The hyperfine ground state of a donor with 73 nuclei

A spin 1/2, S₁, has H = Σ A S₁·I (model values, MHz) with 1 × ⁷⁵As (I = 3/2, A = 60), 12 × ²⁹Si (I = 1/2, A = 8), 12 × ²⁹Si (I = 1/2, A = 5), 24 × ²⁹Si (I = 1/2, A = 4) and 24 × ²⁹Si (I = 1/2, A = 2). Bound the lowest energy E₀.

Bounds are rounded outwards (lower ones down, upper ones up), term by term in the sums for δ. Errors come from the printed bounds.

E₀ is at least the sum of the minima of H's parts, and for spins a ≤ b a dot product lies between −a(b+1) and ab. Nucleus by nucleus, E₀ ≥ −60×(1/2)×(3/2 + 1) − 12×8×(1/2)×(1/2 + 1) − 12×5×(1/2)×(1/2 + 1) − 24×4×(1/2)×(1/2 + 1) − 24×2×(1/2)×(1/2 + 1) = −300.

Call the groups' total spins S₂ to S₆. A star of bonds has no sign problem, so by Perron–Frobenius the ground state has each at its largest size, K = 3/2 for S₂, 12×1/2 = 6 for S₃, 12×1/2 = 6 for S₄, 24×1/2 = 12 for S₅ and 24×1/2 = 12 for S₆. Lieb–Mattis gives its total spin, S = |3/2 + 6 + 6 + 12 + 12 − 1/2| = 37. The collinear state gives E₀ ≤ −(1/2)×(60×3/2 + 8×6 + 5×6 + 4×12 + 2×12) = −120, and group by group E₀ ≥ −60×(1/2)×(3/2 + 1) − 8×(1/2)×(6 + 1) − 5×(1/2)×(6 + 1) − 4×(1/2)×(12 + 1) − 2×(1/2)×(12 + 1) = −159.5.

Slice the couplings into nested layers, each with one coupling to a sum of spins S(…):
  52 S₁·S₂ ≥ −52×(1/2)×(3/2 + 1) = −65
  3 S₁·S(2,3) ≥ −3×(1/2)×(15/2 + 1) = −12.75
  S₁·S(2,3,4) ≥ −1×(1/2)×(27/2 + 1) = −7.25
  2 S₁·S(2,3,4,5) ≥ −2×(1/2)×(51/2 + 1) = −26.5
  2 S₁·S(2…6) ≥ −2×(1/2)×(75/2 + 1) = −38.5
So E₀ ≥ −150.

For spin 1/2 and A > 0 the ground state has every group up and the central spin down, mixed with single flip-flops. Its energy is −ΣAK/2 − δ, where the secular equation reads δ = Σ A²K/(2ΣAK + 2δ − A). Here 2ΣAK = 480 and A²K = 60²×3/2 = 5400, 8²×6 = 384, 5²×6 = 150, 4²×12 = 192, 2²×12 = 48. The right side falls with δ, so upper and lower bounds alternate, starting from half the largest A:
  δ ≤ 30 gives δ ≥ 5400/480 + 384/532 + 150/535 + 192/536 + 48/538 ≥ 11.25 + 0.72 + 0.28 + 0.35 + 0.08 = 12.68
  δ ≥ 12.68 gives δ ≤ 5400/445.36 + 384/497.36 + 150/500.36 + 192/501.36 + 48/503.36 ≤ 12.13 + 0.78 + 0.3 + 0.39 + 0.1 = 13.7
  δ ≤ 13.7 gives δ ≥ 5400/447.4 + 384/499.4 + 150/502.4 + 192/503.4 + 48/505.4 ≥ 12.069 + 0.768 + 0.298 + 0.381 + 0.094 = 13.61
  δ ≥ 13.61 gives δ ≤ 5400/447.22 + 384/499.22 + 150/502.22 + 192/503.22 + 48/505.22 ≤ 12.075 + 0.77 + 0.299 + 0.382 + 0.096 = 13.622
So E₀ ≥ −(480/4 + 13.622) = −133.622, and E₀ ≤ −133.61.

From above, couple spins of sizes a and b to c (a ⊗ b → c), step by step. In a coupled state Sᵢ acts as gᵢS(X) (projection theorem), with g = 1 at first. Joining X to Y adds the energy G times the product S(X)·S(Y), where G = Σ A gᵢgⱼ over the bonds between them:
  Align S(2,3,4,5) to 51/2: g = 1/17 for spin 3/2, 4/17 for spin 6 and 8/17 for spin 12.
  S₁ with S(2,3,4,5), 1/2 ⊗ 51/2 → 25: product (650 − 0.75 − 675.75)/2 = −13.25, G = 60×(1/17) + 8×(4/17) + 5×(4/17) + 4×(8/17) = 144/17, energy −1908/17; g scales by (0.75 − 13.25)/650 = −1/52 and 53/52.
  S(1…5) with S₆, 25 ⊗ 12 → 37: product (1406 − 650 − 156)/2 = 300, G = 2×(−1/52) = −1/26, energy −150/13.
So E₀ ≤ −1908/17 − 150/13 < −123.77, with S = 37.

Diagonalizing 6 states certifies −133.6186 ≤ E₀ ≤ −133.6185 MHz. Measured from the upper end, and relative to the 13.6185 that it gains below the collinear state, the errors are 1222% for nuclei, 190% for groups, 120% for layers, 0.026% for δ's lower bound on E₀ and 72% for the coupled state. At total Sᶻ = 37, ⟨Sᶻ⟩ ≈ −0.443 for S₁, 1.449 for S₂, 5.997 for S₃, 5.999 for S₄, 11.999 for S₅ and 12.000 for S₆, which add up to it apart from rounding.